A correlation in the repulsive lattice gas on the square lattice with axial second neighbours

The infinite square lattice with axial second neighbours has a site at each integer (x,y). Bonds join sites that differ by (1,0), (0,1) or (2,0). Each site holds n = 0 or 1 particles. The Boltzmann weight has a factor (3/5)^(nᵢnⱼ) for each bond. Bound ⟨nᵢnⱼ⟩ on sites (0,0) and (2,0), averaged over the lattice's symmetries, in any periodic Gibbs state.

Bounds are rounded outwards (lower ones down, upper ones up), and the gaps between them come from the printed numbers.

Averaging over lattice symmetries keeps a state Gibbs. In a Gibbs state any finite set of free sites has Boltzmann probabilities given its boundary (the Dobrushin–Lanford–Ruelle equations), but the boundary's distribution is unknown. So any quantity's average lies between its least and greatest conditional mean, and terms that average to zero by symmetry may be added to it first. The tables give these conditional means, with one boundary state for each distinct row of means, and in each ⟨X⟩ is the wanted average.

Let site 0 = (0,0) be free, with the boundary 1 = (1,0), 2 = (−1,0), 3 = (0,1), 4 = (0,−1), 5 = (2,0), 6 = (−2,0). Take X = (n₀n₅ + n₀n₆)/2, Y = n₀, V = (n₅ + n₆)/2 and W = (n₁ + n₂ + n₃ + n₄ + n₅ + n₆)/6. By symmetry ⟨Y⟩ = ⟨V⟩ and ⟨Y⟩ = ⟨W⟩.
boundary | odds 0:1 | X | Y | V | W | X + (24/119)(Y − V) − (7/41)(Y − W) | X + (4/11)(Y − V) − (2/15)(Y − W)
000000 | 1:1 | 0 | 1/2 | 0 | 0 | 0.015 | 0.115
000001 | 5:3 | 3/16 | 3/8 | 1/2 | 1/6 | 0.127 | 0.114
000011 | 25:9 | 9/34 | 9/34 | 1 | 1/3 | 0.128 | 0.006
000100 | 5:3 | 0 | 3/8 | 0 | 1/6 | 0.040 | 0.109
000101 | 25:9 | 9/68 | 9/34 | 1/2 | 1/3 | 0.097 | 0.056
000111 | 125:27 | 27/152 | 27/152 | 1 | 1/2 | 0.067 | −0.078
001100 | 25:9 | 0 | 9/34 | 0 | 1/3 | 0.065 | 0.105
001101 | 125:27 | 27/304 | 27/152 | 1/2 | 1/2 | 0.079 | 0.015
001111 | 625:81 | 81/706 | 81/706 | 1 | 2/3 | 0.030 | −0.134
011100 | 125:27 | 0 | 27/152 | 0 | 1/2 | 0.091 | 0.108
011101 | 625:81 | 81/1412 | 81/706 | 1/2 | 2/3 | 0.074 | −0.009
011111 | 3125:243 | 0.07215 | 0.07215 | 1 | 5/6 | 0.01498 | −0.164
111100 | 625:81 | 0 | 81/706 | 0 | 2/3 | 0.117 | 0.11531
111101 | 3125:243 | 0.036 | 0.072 | 1/2 | 5/6 | 0.080 | −0.018
111111 | 15625:729 | 0.045 | 0.045 | 1 | 1 | 0.015 | −0.175
X + (24/119)(Y − V) − (7/41)(Y − W) is least at 011111, so ⟨X⟩ ≥ 0.0149. X + (4/11)(Y − V) − (2/15)(Y − W) is greatest at 111100, so ⟨X⟩ ≤ 0.1154.

Using every such identity gives a linear program for the boundary states' probabilities. Each row below adds one set of free sites, which replaces any that it contains. Gaps are relative to |⟨nᵢnⱼ⟩|, which is 0.0697 at the last row's midpoint.
region added | unknowns | ⟨nᵢnⱼ⟩ ≥ | ⟨nᵢnⱼ⟩ ≤ | gap | time
each single site | 30 | 0.028 | 0.106 | 112% | 0.01 s
(0,0), (1,0) | 88 | 0.028 | 0.095 | 96% | 0.01 s
(0,0), (2,0) | 264 | 0.063 | 0.078 | 22% | 0.05 s
(0,0), (0,1) | 552 | 0.064 | 0.076 | 17% | 0.3 s
(0,0), (1,0), (2,0) | 600 | 0.064 | 0.075 | 16% | 0.3 s
(0,0), (1,0), (3,0) | 1,752 | 0.0653 | 0.0739 | 12% | 8 s
(0,0), (1,0), (2,0), (3,0) | 1,408 | 0.0654 | 0.0739 | 12% | 3 s

In row 3, the range is [0.003, 0.167] from one region and its own symmetries alone, [0.056, 0.114] with identities between single sites and [0.062, 0.079] with those between pairs. With the weight (3/5)^(nᵢnⱼ) changed to w^(nᵢnⱼ), row 3 gives [0.012, 0.029] at w = 1/4, [0.027, 0.046] at w = 2/5, [0.108, 0.117] at w = 3/4 and [0.144, 0.149] at w = 5/6.